A Delsarte–Yudin test of the harmonic frame {0, 1, 3} modulo 8 as a ground state of −ln r on ℂP²

N = 8 pure states of a system with 3 levels act as classical particles. Unit vectors x and y have the distance r = √(1 − |⟨x,y⟩|²). The energy E sums −ln r over all 28 pairs, and E₀ is its minimum. The candidate is the states with amplitudes ω^(ja)/√3, where ω = exp(2πi/8), a runs over 0, 1, 3, and j = 0, …, 7.

Bounds are rounded outwards (lower ones down, upper ones up). Unlike other decimals, differences from a bound (also as percentages) use its printed value.

Among the a, the differences 1, 2, …, 4 modulo 8 occur 1, 1, 1, 0 times. So |Σ ω^(ja)|² = 3, 1, 3, 1 for j = 1, …, 4, and dividing by 9 gives the squared overlaps.

With t = |⟨x,y⟩|², a pair has f(t) = −½ ln(1 − t). The zonal polynomials of ℂP² are P₁ = (3t − 1)/2, P₂ = (10t² − 8t + 1)/3, P₃ = (35t³ − 45t² + 15t − 1)/4, … Decimals are calculated from unrounded values, and then rounded.
t | partners n | f | P₁ | P₂ | P₃
1/9 | 3 | 0.05889152 | −1/3 | 19/243 | 29/729
1/3 | 4 | 0.2027326 | 0 | −5/27 | 2/27
So E/N = ½ Σ n f = 0.493802. The candidate's structure factors S_k = 1 + Σ n P_k are S₁ = 0, S₂ = 40/81, S₃ = 344/243, so it's a 1-design. Any configuration's S_k are sums of squares, and for h = Σ c_k P_k,
2E/N = 8c₀ − h(1) + Σ n (f − h) + Σ_(k≥1) c_k S_k.
A bound needs h ≤ f and c₁, c₂, … ≥ 0.

Interpolating f at its own 1/9, 1/9, 1/3, 1/3 gives Newton coefficients 0.05889152, 0.5625, 0.381531, 0.3630961, and h = 0.2355837 + 0.5805336 P₁ + 0.1939946 P₂ + 0.0414967 P₃. It proves E₀/N ≥ 0.4165, and misses the candidate by (c₂S₂ + c₃S₃)/2 ≈ 0.0773.

With S₁ = 0 the 7 partners have the mean t = 5/21, so Jensen's inequality suggests a tangent there. At t = 5/21, f = 0.1359669 and f′ = 0.65625, so the tangent is h = 0.1984669 + 0.4375 P₁. The slack f − h = (t − 5/21)² f⁽²⁾(ξ)/2 is nonnegative, like every derivative of f. Hence E₀/N ≥ (8c₀ − h(1))/2 ≈ (8 × 0.1984669 − 0.6359669)/2, and
0.4758 ≤ E₀/N ≤ 0.4939.

These bounds differ by 0.0181, which is 4.8% of the 0.381 saved over random positions. Of the slack, 52.4% comes from t = 1/9 and 47.6% from t = 1/3. The candidate is not a ground state: numerical descent reaches a verified E/N ≤ 0.4793, which is below the candidate's E/N by 0.0145, or 80% of the gap. So 0.4758 ≤ E₀/N ≤ 0.4793.